Umbrella motion of carbamoyl chloride

Let x measure the pyramidal distortion at N in carbamoyl chloride (SMILES NC(=O)Cl), as mass-weighted distance from planarity along a relaxed path, in units of 0.61 √u Å. In cm⁻¹, on the whole line,

H = −45.3 d²/dx² + V, V = 121x² + 476x⁴.

V was fitted to MP2/def2-TZVPP energies for |x| ≤ 1.3 (rms error 6 cm⁻¹); the rounded numbers define H. Bound the lowest even and odd levels, E₀ and E₁, and their difference δ. All claims are about this model, not about experiment.

Bounds, including derived ones and any figure marked "at most", are rounded outwards (lower ones down, upper ones up). Widths, ratios and the percentage come from the printed numbers.

V has a single minimum, at x = 0, with harmonic quantum 148.1. A tangent to V as a function of x² is an oscillator that lies under it:

V ≈ −19.04 + 311.4x² + 476(x² − 0.2)².

Dropping the last term gives E₀ ≥ 99.7, from −19.04 + √(45.3·311.4). That falls short of the best upper bound below by 20% of the zero-point energy, 124.2. The tangent at x² = 0.44 gives E₁ ≥ 377.0, from −92.15 + 3√(45.3·539.88).

Bazley and Fox keep part of what was dropped: R² ≥ RPR for any projector P. For that take

V = −2741.76 + 2405.8x² + 476(x² − 2.4)².

Its oscillator has states |n⟩ at −2741.76 + 330.125(2n + 1), and R = x² − 2.4 has ⟨n|R|n⟩ = 0.06861(2n + 1) − 2.4 and ⟨n + 2|R|n⟩ = 0.06861√((n + 1)(n + 2)). The rest of V is 476R². With P on the first N states of a given parity, only finitely many levels move. For N = 1, R|0⟩ = −2.331|0⟩ + 0.09703|2⟩, so the even block is

[175.6, −107.7; −107.7, −1086.7],

with lowest eigenvalue at least −1096; the first unmoved even level is 229.4. The smaller of the two bounds E₀, and is still below the tangent bound. Upper ends in the table are Ritz values in the same N + 1 states.

N | E₀ | E₁ | δ | width/final δ | time
1 | [−1096, 131] | [−449, 439] | [−580, 1535] | 7.0 | 7 ms
2 | [104, 125] | [421.7, 425.6] | [296, 322] | 0.086 | 7 ms
3 | [124.153, 124.230] | [424.70, 425.14] | [300.47, 300.99] | 0.0017 | 8 ms
4 | [124.214, 124.230] | [425.099, 425.137] | [300.869, 300.923] | 0.00018 | 9 ms
5 | [124.22914, 124.22926] | [425.13437, 425.13451] | [300.90511, 300.90537] | 8.6×10⁻⁷ | 9 ms
6 | [124.229223, 124.229248] | [425.13438, 425.13451] | [300.90513, 300.90529] | 5.3×10⁻⁷ | 10 ms
7 | [124.22924600, 124.22924679] | [425.13449866, 425.13449927] | [300.90525, 300.90526] | 3.3×10⁻⁸ | 10 ms

The two brackets separate at N = 2. At N = 3 the lower bound on E₀ is off by at most 0.077 and the upper one by at most 0.00076. The last row also gives E₂ in [807.10592, 807.10619] and E₃ in [1240.0330, 1240.0335]. So the fundamental of carbamoyl chloride is 2.032 times the harmonic one, and the next spacing, in [381.97142, 381.97170], is provably larger than δ.

With the same V and other masses, and R chosen afresh for each:

change | kinetic coefficient | N | E₀ | δ | lower end/300.90525
D for H throughout | 26.9 | 6 | [90.1732, 90.1733] | [216.37, 216.38] | 0.719
T for H throughout | 20.6 | 7 | [76.6375, 76.6376] | [182.95, 182.96] | 0.608

Gaps and ratios use the printed bounds unless stated. Intermediate decimals and uncertified values are each rounded from full precision. The final bounds are the row N = 7, and the worked block is the row N = 1.